Entropy of a four-state model with exclusions on the square lattice

Each site of the infinite square lattice is in one of the states a, b, c, d. Nearest neighbours may not form the pairs aa, bb, cc, cd or dd, in either order. All allowed configurations have weight 1. Bound κ = lim Z^(1/N), where Z sums these weights on a rectangle of N sites with free boundaries. The entropy per site is ln κ.

Bounds are rounded outwards (lower ones down, upper ones up). Gaps and percentages come from the printed numbers.

Let λₙ and μₙ be the growth factors of Z per row on an open strip and on a cylinder, with rows of n sites. Building Z column by column instead uses a matrix S that is symmetric, because the weights are mirror symmetric. Rayleigh's principle for S, with half of a strip as trial vector, gives κ^(n−m) ≥ λₙ/λₘ for odd m < n, and tr Sⁿ gives κⁿ ≤ μₙ for even n (Calkin–Wilf).

Each growth factor is the top eigenvalue of a transfer matrix T. Rows equivalent under spatial symmetry, exchanging c with d or exchanging a with b form one class, as do those joined by a slash, which continue alike. Entry (i, j) sums the weights of all rows of class j that can follow one of class i. Rows that are forbidden, or that nothing can follow, are left out.

Strip of 1, on a, c: T = [1 2; 2 0], so λ₁ = (1 + √17)/2 ≈ 2.5616.
Strip of 2, on ab, ac: T = [1 4; 1 4], so λ₂ = 5. Closing it changes nothing, so μ₂ = λ₂.
Strip of 3, on aba, abc, aca, acb, cac/cad: T = [1 4 2 0 4; 1 2 2 2 0; 1 4 0 0 8; 0 4 0 0 8; 1 0 4 4 0] has the characteristic factor x⁴ − x³ − 90x² − 8x + 64, so λ₃ ≈ 10.008.
Cylinder of 3, on abc alone: μ₃ = 4.
Strip of 4, on abab, abac, abca, abcb, acac/acad, acbc/acbd, cabc/cabd: T = [1 4 0 4 8 0 4; 1 2 2 4 4 4 0; 0 2 2 0 4 4 4; 1 4 0 2 4 4 4; 1 2 2 2 8 8 0; 0 2 2 2 8 8 0; 1 0 4 4 0 0 0] has the characteristic factor x³ − 25x² + 100x − 96, so λ₄ ≈ 20.309.
Cylinder of 4, on abab, abac, acac/acad, acbc/acbd: T = [1 8 8 0; 1 6 4 4; 1 4 8 8; 0 4 8 8] has the characteristic factor x³ − 25x² + 120x − 128, so μ₄ ≈ 19.055.

Each eigenvalue lies between a Rayleigh quotient and the largest ratio (Tv)ᵢ/vᵢ of a positive vector (Collatz–Wielandt), and what follows uses those enclosures unrounded, or the exact values. The table takes the best m, and gives the least gap so far in ln κ over the entropy, Δ ≈ 0.728 per site. The time at n = 5 includes finding μ₅.
n | m | κ ≥ | κ ≤ | gap/Δ | time
2 | 1 | 1.9519 | 2.2361 | 19% | <0.01 s
3 | 1 | 1.9766 | – | 17% | <0.01 s
4 | 3 | 2.0291 | 2.0894 | 4.0% | <0.01 s
5 | 3 | 2.0375 | – | 3.5% | 0.02 s
6 | 5 | 2.0563 | 2.0740 | 1.2% | 0.06 s
7 | 5 | 2.0594 | – | 0.97% | 0.06 s
8 | 7 | 2.0661 | 2.0716 | 0.37% | 2 s
9 | 7 | 2.0672 | – | 0.29% | 2 s

Parity matters here: μ₃^(1/3) = 1.587 is below κ. The trial vector may also weight the states a, b, c, d along each side of the strip: (1, 1, 30, 30) lifts √(λ₃/λ₁) from 1.9766 to 2.0293, and (1, 1, 30, 30) lifts √(λ₅/λ₃) from 2.0375 to 2.0684.

Altogether 2.0684 ≤ κ ≤ 2.0716, so 0.7267 ≤ ln κ ≤ 0.7284. Averaging each interaction independently, like Pauling, gives κ ≈ 4 × (5/8)² = 1.5625, whose logarithm lies 39% of Δ below the lower bound.